A waveguide of width 4 with one bulge

x | 0 | 6 | 10 | 14 | 17
ceiling | 4 | 5 | 3 | 4 | 5
floor | 0 | −2 | −1 | 0 | 1

Two hard walls run straight between these heights, and level beyond them. Bound the eigenvalues λₙ of −∇² below the continuum.

Bounds are rounded outwards (lower ones down, upper ones up), and all levels with the potential V are rounded down. Gaps and percentages come from the printed numbers.

The continuum's edge is π²/16 = 0.6168503. A cross-section of width w costs at least V = π²/w², so the lowest level of −f″ + Vf is a lower bound. Trial states f(x) times the local transverse ground state instead see W = V + (π²(a² + ab + b²)/3 + (a − b)²/4)/w², where a and b are the floor's and ceiling's slopes. So every level of −f″ + Wf is an upper bound (Born–Huang).

x | w | a, b | Ww²
0 to 6 | 4 to 7 | −1/3, 1/6 | 37π²/36 + 1/16 = 10.21
6 to 10 | 7 to 4 | 1/4, −1/2 | 17π²/16 + 9/64 = 10.63
10 to 14 | 4 | 1/4, 1/4 | 17π²/16 = 10.49
14 to 17 | 4 | 1/3, 1/3 | 10π²/9 = 10.97

At the energy edge − κ², the solution that decays on the left starts with f′/f = κ. By Sturm, a level lies lower exactly if f has a node or ends with f′/f < −κ. In unit steps, integrate with each step's least V at κ = 0.55, and with its largest W at κ = 0.47. The integration carries unrounded values.

to x | w there | least V | f′/f | largest W | f′/f
1 | 9/2 | 0.487 | 0.469 | 0.638 | 0.484
2 | 5 | 0.395 | 0.376 | 0.504 | 0.401
3 | 11/2 | 0.326 | 0.282 | 0.408 | 0.295
4 | 6 | 0.274 | 0.188 | 0.337 | 0.181
5 | 13/2 | 0.234 | 0.088 | 0.284 | 0.054
6 | 7 | 0.201 | −0.027 | 0.242 | −0.103
7 | 25/4 | 0.201 | −0.149 | 0.272 | −0.260
8 | 11/2 | 0.253 | −0.250 | 0.351 | −0.415
9 | 19/4 | 0.326 | −0.316 | 0.471 | −0.575
10 | 4 | 0.437 | −0.285 | 0.664 | −0.697
11 | 4 | 0.617 | −0.013 | 0.655 | −1.281
12 | 4 | 0.617 | 0.266 | 0.655 | node
13 | 4 | 0.617 | 0.436 | 0.655 | –
14 | 4 | 0.617 | 0.509 | 0.655 | –
15 | 4 | 0.617 | 0.536 | 0.685 | –
16 | 4 | 0.617 | 0.545 | 0.685 | –
17 | 4 | 0.617 | 0.548 | 0.685 | –

The first ends above −0.55 with no node, so no level is below 0.3143. The second has a node, so λ₁ ≤ 0.3960. These and finer steps give these levels, where with V only the first is a bound:

step | levels with V | with W
1 | 0.3206, 0.5348 | 0.3943, 0.61568
1/4 | 0.3390, 0.5590 | 0.3680, 0.5945
1/32 | 0.3450, 0.5663 | 0.3613, 0.5872

Cutting off a lead 1.5 widths down with a Robin wall of coefficient κ leaves a tail that costs at least its threshold minus κ². So λₙ is at least the smaller of that and the cut region's n-th level, which finite elements bound by Lehmann–Goerisch. The same functions, with tails that decay at the rate κ, give upper bounds. Binding is the edge minus the upper bound.

n | κ | lower | upper | binding/edge | gap/binding
1 | 0.509 | 0.357712 | 0.357713 | 42.0% | 0.00039%
2 | 0.1889 | 0.581123 | 0.581127 | 5.79% | 0.011%

Neumann cuts at x = 0 and 17 leave level 3 at or above 0.6926, so exactly two levels lie below the edge. Of the binding energies of the first two, in steps of 1/32, V gives 105% and 142%, and W gives 99% and 83%.